A particle in a floor plan of 13 rectangles

· · · · A · ·
· · · B C D E
· · F G H · ·
· · · I · · ·
J K L M · · ·

The columns are 2, 2, 3, 1, 3, 1 and 4 wide, and the rows, from the top, 4, 1, 1, 4 and 4 high. Bound the lowest eigenvalue λ of the continuum −∇² in the lettered region, with ψ = 0 on its walls. How much does λ rise when one rectangle is removed?

Bounds, including those on each rise, are rounded outwards (lower ones down, upper ones up). Gaps and rises come from the printed bounds.

Enlarging the region lowers λ, so the enclosing 16×14 box gives λ ≥ π²(1/256 + 1/196) ≥ 0.08890. Rounding it into a disc of the same area 64 also lowers it (Faber–Krahn), so λ ≥ 2.4048²π/64 ≥ 0.2838. Along a wall-to-wall chord of length ℓ, the kinetic energy is at least π²/ℓ² per unit probability. Summed over the axis-parallel chords through a point, 1/ℓ² is 1/100 + 1/81 = 181/8100 in B; 1/100 + 1/64 = 41/1600 in M; 1/100 + 1/49 = 149/4900 in G; 1/81 + 1/36 = 13/324 in C; 1/49 + 1/36 = 85/1764 in H; 1/64 + 1/16 = 5/64 in J, K and L; and no less in A, D, E, F and I. So λ ≥ 181π²/8100 ≥ 0.2205.

The inscribed 8×4 rectangle JKLM gives λ ≤ 5π²/64 ≤ 0.7711.

Hersch's method gives each shared edge its own number p, and adds p∫ψ² over that edge to the energy on one side and −p∫ψ² on the other, which changes nothing in total. Each rectangle then separates into intervals with these Robin coefficients at their ends (∞ at walls), and λ is at least the lowest rectangle's level. The table gives each interval's two coefficients and its ground state, with rounded constants and coordinates measured within the rectangle, and adds up the exact levels, each rounded down.

rectangle | x ends: ground state | y ends: ground state | level ≥
A | (∞, ∞): sin(πx/3) | (−0.583, ∞): sinh(0.571(4−y)) | 1.0966 − 0.3261 = 0.7705
B | (∞, −0.472): sin(1.19x) | (−1.21, ∞): sinh(0.811(1−y)) | 1.4267 − 0.6571 = 0.7696
C | (0.472, 3.016): sin(0.659(3−x) + 0.22) | (−0.123, 0.583): cos(0.579y + 0.21) | 0.4343 + 0.3356 = 0.7699
D | (−3.016, 3.016): exp(−3.016x) | (∞, ∞): sin(πy) | −9.0963 + 9.8696 = 0.7733
E | (−3.016, ∞): sinh(3.02(4−x)) | (∞, ∞): sin(πy) | −9.0963 + 9.8696 = 0.7733
F | (∞, −3.016): sinh(3.02x) | (∞, ∞): sin(πy) | −9.0963 + 9.8696 = 0.7733
G | (3.016, 1.392): sin(1.73x + 0.52) | (−1.473, 1.21): cosh(1.49(1−y) + 1.1) | 2.9873 − 2.2159 = 0.7714
H | (−1.392, ∞): sinh(1.39(3−x)) | (∞, 0.123): sin(1.65y) | −1.9359 + 2.7073 = 0.7714
I | (∞, ∞): sin(πx) | (−3.016, 1.473): cosh(3.02(4−y) + 0.53) | 9.8696 − 9.0963 = 0.7733
J | (∞, −0.393): sin(0.392x) | (∞, ∞): sin(πy/4) | 0.1537 + 0.6168 = 0.7705
K | (0.393, −0.002): cos(0.391x − 0.79) | (∞, ∞): sin(πy/4) | 0.1530 + 0.6168 = 0.7698
L | (0.002, 0.917): sin(0.391(3−x) + 0.40) | (∞, ∞): sin(πy/4) | 0.1528 + 0.6168 = 0.7696
M | (−0.917, ∞): sin(0.495(1−x)) | (∞, 3.016): sin(0.726y) | 0.2449 + 0.5275 = 0.7724

Hence λ ≥ 0.7696, set by B and L. Subdividing tightens this. Each row below uses the optimal p on its grid for the lower bound, and Rayleigh–Ritz with piecewise biquadratic functions for the upper one. Graded parts grow as 1:3:5:… from both ends.

parts per side | numbers p | functions | lower | upper | gap/upper | time
1 | 13 | 27 | 0.7699 | 0.7791 | 1.2% | 8 ms
2 equal | 78 | 157 | 0.7700 | 0.7754 | 0.70% | 30 ms
4 equal | 364 | 729 | 0.77028 | 0.77092 | 0.083% | 60 ms
8 equal | 1560 | 3121 | 0.77040 | 0.77059 | 0.025% | 0.2 s
8 graded | 1560 | 3121 | 0.77048 | 0.77059 | 0.014% | 0.3 s
16 graded | 6448 | 12897 | 0.770521 | 0.770542 | 0.0027% | 0.8 s

The certificate's 0.7696 closes 99.8% of the gap between Faber–Krahn's 0.2838 and the upper bound 0.770542.

Removing a rectangle can only raise λ. The same method encloses the new level, here for four of the rectangles, favouring the well-occupied ones, beside the (uncertified) probability that each held before. Rises are measured from [0.770521, 0.770542].

removed | probability | lower | upper | rise
J | 9.0% | 0.8897 | 0.8898 | 15% to 16%
K, which cuts off J | 41% | 1.229 | 1.230 | 59% to 60%
L, which cuts off JK | 49% | 1.233 | 1.234 | 60% to 61%
M, which cuts off JKL | 1.3% | 0.8182 | 0.8183 | 6.1% to 6.3%